Is there a gap in a chain of 4 species with biased exchange?

Each site of an infinite chain has the states |0⟩, |1⟩, |2⟩, |3⟩, and H = Σhᵢ, where hᵢ acts on 2 consecutive sites as P₁ + P₂ + P₃ + P₄ + P₅ + P₆, with orthogonal projectors on
P₁: 2|01⟩ − 3|10⟩
P₂: |02⟩ − 3|20⟩
P₃: |03⟩ − 4|30⟩
P₄: 2|12⟩ − 3|21⟩
P₅: |13⟩ − 3|31⟩
P₆: 2|23⟩ − 3|32⟩
Bound Δ, the infimum of the positive spectrum over all finite defects and domain walls between zero-energy states.

All bounds are rounded outwards (lower ones down, upper ones up). The factor after “at least” comes from the printed bounds, and is rounded down.

The moves conserve the counts N(1), N(2) and N(3). Up to period 3, the repeating patterns on which no term acts are 0, 1, 2 and 3.

Upper bounds. H maps a finite defect in such patterns only to other shapes and positions of it, and any positive level among these is at least Δ (z is the Bloch phase per step, tried at ±1). A search of hundreds of defects for low levels gave these examples:
- …000 3 000… only hops, in steps of 1. On it 17H = 17 − 4z − 4z⁻¹. At z = 1 this is 9/17.
- …000 2 000… only hops, in steps of 1. On it 10H = 10 − 3z − 3z⁻¹. At z = 1 this is 2/5.
- …000 1 000… only hops, in steps of 1. On it 13H = 13 − 6z − 6z⁻¹. At z = 1 this is 1/13.

On 3 sites, h₁+h₂ splits the strings on which it acts into connected classes:
001 010 100 (and 5 more with this spectrum): [[4,−6,0], [−6,13,−6], [0,−6,9]]/13, eigenvalues 0, 7/13, 19/13
002 020 200 (and 3 more with this spectrum): [[1,−3,0], [−3,10,−3], [0,−3,9]]/10, eigenvalues 0, 7/10, 13/10
003 030 300 (and 1 more with this spectrum): [[1,−4,0], [−4,17,−4], [0,−4,16]]/17, eigenvalues 0, 13/17, 21/17
012 021 102 120 201 210 (and 1 more with this spectrum): [[80,−60,−60,0,0,0], [−60,103,0,0,−39,0], [−60,0,103,−39,0,0], [0,0,−39,157,0,−60], [0,−39,0,0,157,−60], [0,0,0,−60,−60,180]]/130, characteristic polynomial x(x − 2)(338x² − 676x + 293)², eigenvalues 0, (26 − 3√10)/26 (×2), (26 + 3√10)/26 (×2), 2
013 031 103 130 301 310 (and 1 more with this spectrum): [[901,−663,−1020,0,0,0], [−663,2119,0,0,−520,0], [−1020,0,1660,−520,0,0], [0,0,−520,2301,0,−663], [0,−520,0,0,2760,−1020], [0,0,0,−663,−1020,3519]]/2210, characteristic polynomial x(x − 2)(442x² − 884x + 413)², eigenvalues 0, 0.744 (×2), 1.26 (×2), 2

Lower bounds. Let εₘ be the least nonzero level of m consecutive terms with open ends. Terms more than 1 apart commute, so their products are ≥ 0, and ‖h‖ ≤ 1. Squaring the block and adding its translates, as Knabe did, then gives Δ ≥ (mεₘ − 1)/(m − 1). A semidefinite program also finds a γ for which H² − γH splits into positive m-term pieces and positive distant products, so Δ ≥ γ.
m | largest matrix | εₘ ≥ | in the class of | Knabe | unknowns in the program | γ | seconds
2 | 6 | 7/13 | 001 | 1/13 | 6 | 1/13 | 0.04
3 | 24 | 0.3472 | 0001 | 0.0208 | – | not run | 0.02
4 | 60 | 0.2532 | 00001 | 0.00426 | – | not run | 0.06
5 | 180 | 0.2005 | 000001 | 0.000625 | – | not run | 0.3

A short certificate, checked exactly, is M = {h₁,h₂} + ΣᵢΣ_P aᵢ(P) Pᵢ ≥ 0, where h = ΣP:
projector | a₁, a₂ | 1 − Σa
P₁, P₄, P₆ | 6/13, 6/13 | 1/13
P₂, P₃, P₅ | 1/2, 11/26 | 1/13
The anticommutators have total weight 1 at distance 1, as in H², and farther terms commute and have products ≥ 0. So the translates of M add up to at most H² − (1/13)H, and Δ ≥ 1/13. On each class of connected states on which a term acts, M is
001 010 100 (and 5 more with this spectrum): [[24,−60,36], [−60,150,−90], [36,−90,54]]/169, eigenvalues 0 (×2), 228/169
002 020 200 (and 3 more with this spectrum): [[55,−204,117], [−204,794,−546], [117,−546,585]]/1300, characteristic polynomial x(65000x² − 71700x + 7189), eigenvalues 0, 0.112, 0.992
003 030 300 (and 1 more with this spectrum): [[187,−852,416], [−852,4045,−2548], [416,−2548,3536]]/7514, eigenvalues 0, 0.171, 0.863
012 021 102 120 201 210 (and 1 more with this spectrum): [[1600,−1356,−1356,468,468,0], [−1356,1717,720,0,−1521,468], [−1356,720,1691,−1443,0,468], [468,0,−1443,3639,720,−3204], [468,−1521,0,720,3873,−3204], [0,468,468,−3204,−3204,5400]]/3380, eigenvalues 0, 0.0569, 0.0652, 1.12, 1.14, …
013 031 103 130 301 310: eigenvalues 0, 0.139, 0.151, 0.880, 0.903, …
023 032 203 230 302 320: eigenvalues 0, 0.151, 0.165, 0.903, 0.924, …

The certificate meets the last defect's level, so Δ = 1/13 exactly. The level ε₅ exceeds Δ by a factor of at least 2.6.